The Hartree–Fock weight in BH₂⁻, from energy moments

BH₂⁻ lies in the yz plane, with z pointing from B along the bisector of its two equal bonds. It has B–H = 1.28 Å and ∠HBH = 97°. Ĥ is the Coulomb Hamiltonian of 6 electrons (2 more are frozen) in 6 orbitals: 2a₁² 1b₂² 3a₁² of Hartree–Fock (RHF) in aug-cc-pVDZ, and the 3 virtual combinations closest to the STO-3G space. Its rounded integrals define a finite-basis problem, not the continuum one. Energies are in mEh, with totals counted from E(RHF) = −25.713 Eh. The Fock levels are 2a₁ −421, 1b₂ −205 (61% on H), 3a₁ −32, 1b₁ 450 (100% on B), 2b₂ 786 (61% on B) and 4a₁ 887 (58% on B). Percentages are uncertified weights of orbitals on sets of like atoms and, below, of vectors in excitations i → a of the RHF determinant (only the largest are listed).

ψ is the lowest of 56 ¹A₁ states (in C₂v), with energy E₀. Bound w = |⟨Φ|ψ⟩|², for the RHF determinant Φ, from its Lanczos coefficients a_k (diagonal) and b_k, which encode its energy moments, and a sharp floor under the second level. Bounds are rounded outwards. Widths are taken from the printed bounds; other table entries, intermediate steps and diagnostics use unrounded values.

As exceptions, (V/D)², the share of the variance and the share of the slack come from the printed numbers.

The second ¹A₁ level (94% 3a₁² → 1b₁²), rounded down, is β = 364. A verified Cholesky factorization of Ĥ − β plus a rank-one term proves that only ψ lies below it (this step needs the whole matrix, and is not timed below). So w is Φ's whole weight below 364. These are the heaviest excitations in ψ, each with the norm V and mean energy D of its part of ĤΦ, and the first-order weight (V/D)² (all uncertified):
excitation | coupling V | energy D | (V/D)² | weight in ψ
3a₁² → 1b₁² | 37 | 415 | 0.0079 | 0.0058
2a₁ 1b₂ → 2b₂ 4a₁ | 107 | 1755 | 0.0037 | 0.0051
1b₂² → 2b₂² | 90 | 1355 | 0.0044 | 0.0043
2a₁ 3a₁ → 1b₁² | 43 | 730 | 0.0035 | 0.0041
2a₁² → 1b₁² | 57 | 1148 | 0.0025 | 0.0025

Their V² make up 56% of the variance, b₁² = 216.23². With a₁ = 0, Cantelli's inequality gives w ≥ 364²/(364² + 216.23²) ≈ 0.739. Next, a₂ = 1424.54, so the Ritz values are 712.27 ∓ √(712.27² + 216.23²) = −32.10 and 1456.64. As E₀ is below the first, averaging (Ĥ − 1456.64)² in Φ gives w ≤ (216.23² + 1456.64²)/1488.74² ≈ 0.979 (Gauss). For the other side, the pivots of the Lanczos matrix minus β start from d₁ = −364, with d₂ = 1424.54 − 364 + 216.23²/364 = 1189.0. Closing the chain with a* = β + b₂²/d₂ = 364 + 429.28²/1189.0 = 519.0 makes β an eigenvalue, with the levels −41.1, 364 and 1620.7 (Gauss–Radau) and the lowest eigenvector (1, −0.1902, 0.1458). No spectrum with these moments has less weight below β (Chebyshev–Markov–Stieltjes), so w ≥ 1/(1 + 0.1902² + 0.1458²) ≈ 0.945.

Repeating this for 8 steps (0.2 ms to find a_k and b_k), the lowest levels also enclose E₀ (Lehmann, Ritz). The last column uses the uncertified w = 0.96884:
k | a_k | b_k | d_k | a* | E₀ ≥ | E₀ ≤ | w ≥ | w ≤ | width/(1 − w)
1 | 0 | 216 | −364 | 236 | −128.5 | 0 | 0.739 | 1 | 8.4
2 | 1425 | 429 | 1189 | 519 | −41.2 | −32.0 | 0.945 | 0.979 | 1.1
3 | 1751 | 960 | 1232 | 1111 | −36.7 | −34.4 | 0.963 | 0.974 | 0.35
4 | 2029 | 784 | 917 | 1034 | −35.89 | −35.35 | 0.9674 | 0.9709 | 0.11
5 | 1870 | 844 | 836 | 1217 | −35.74 | −35.59 | 0.9684 | 0.9696 | 0.039
6 | 2377 | 1157 | 1160 | 1518 | −35.696 | −35.649 | 0.96876 | 0.96920 | 0.014
7 | 2089 | 789 | 571 | 1455 | −35.690 | −35.677 | 0.96883 | 0.96896 | 0.0042
8 | 1852 | 675 | 397 | 1512 | −35.6881 | −35.6858 | 0.968841 | 0.968868 | 0.00087

At k = 3, 53% of the slack is in the lower bound, whose spectrum puts 0.016 at 364. The true second level has 0.0040, and the heaviest excited levels have 0.0040 at 364 (94% 3a₁² → 1b₁²), 0.0033 at 727 (30% 1b₂ → 2b₂) and 0.0056 at 1388 (46% 1b₂² → 4a₁²), uncertified. Lowering β to 164 or 44 would leave w ≥ 0.940 or 0.817. Knowing E₀ = −35.69 would give Eckart's w ≥ 364/399.69 ≈ 0.910, and Gordon's w ≤ 1/(1 + (35.69/216.23)²) ≈ 0.974, and then [0.9650, 0.9704] at k = 2, [0.9679, 0.9693] at k = 3 and [0.96866, 0.96897] at k = 4.

Varying B–H, with new orbitals each time:
B–H | b₁ | a₂ | b₂ | β | w ≥ (Cantelli) | w at k = 2 | w later | heaviest excitation
1.10 Å | 216 | 1760 | 498 | 375 | 0.751 | [0.957, 0.986] | [0.9760, 0.9798] at k = 4 | 0.51% 3a₁² → 1b₁²
1.28 Å | 216 | 1425 | 429 | 364 | 0.739 | [0.945, 0.979] | [0.9674, 0.9709] at k = 4 | 0.58% 3a₁² → 1b₁²
1.50 Å | 215 | 1139 | 393 | 349 | 0.724 | [0.924, 0.968] | [0.9533, 0.9570] at k = 4 | 0.64% 2a₁ 3a₁ → 1b₁²
1.70 Å | 213 | 967 | 377 | 298 | 0.662 | [0.894, 0.958] | [0.9402, 0.9418] at k = 5 | 0.97% 1b₂ 3a₁ → 2b₂ 4a₁
2.00 Å | 209 | 814 | 355 | 208 | 0.496 | [0.830, 0.945] | [0.9192, 0.9226] at k = 5 | 1.7% 1b₂ 3a₁ → 4a₁ 2b₂

So w falls at each step from 1.10 Å to 2.00 Å.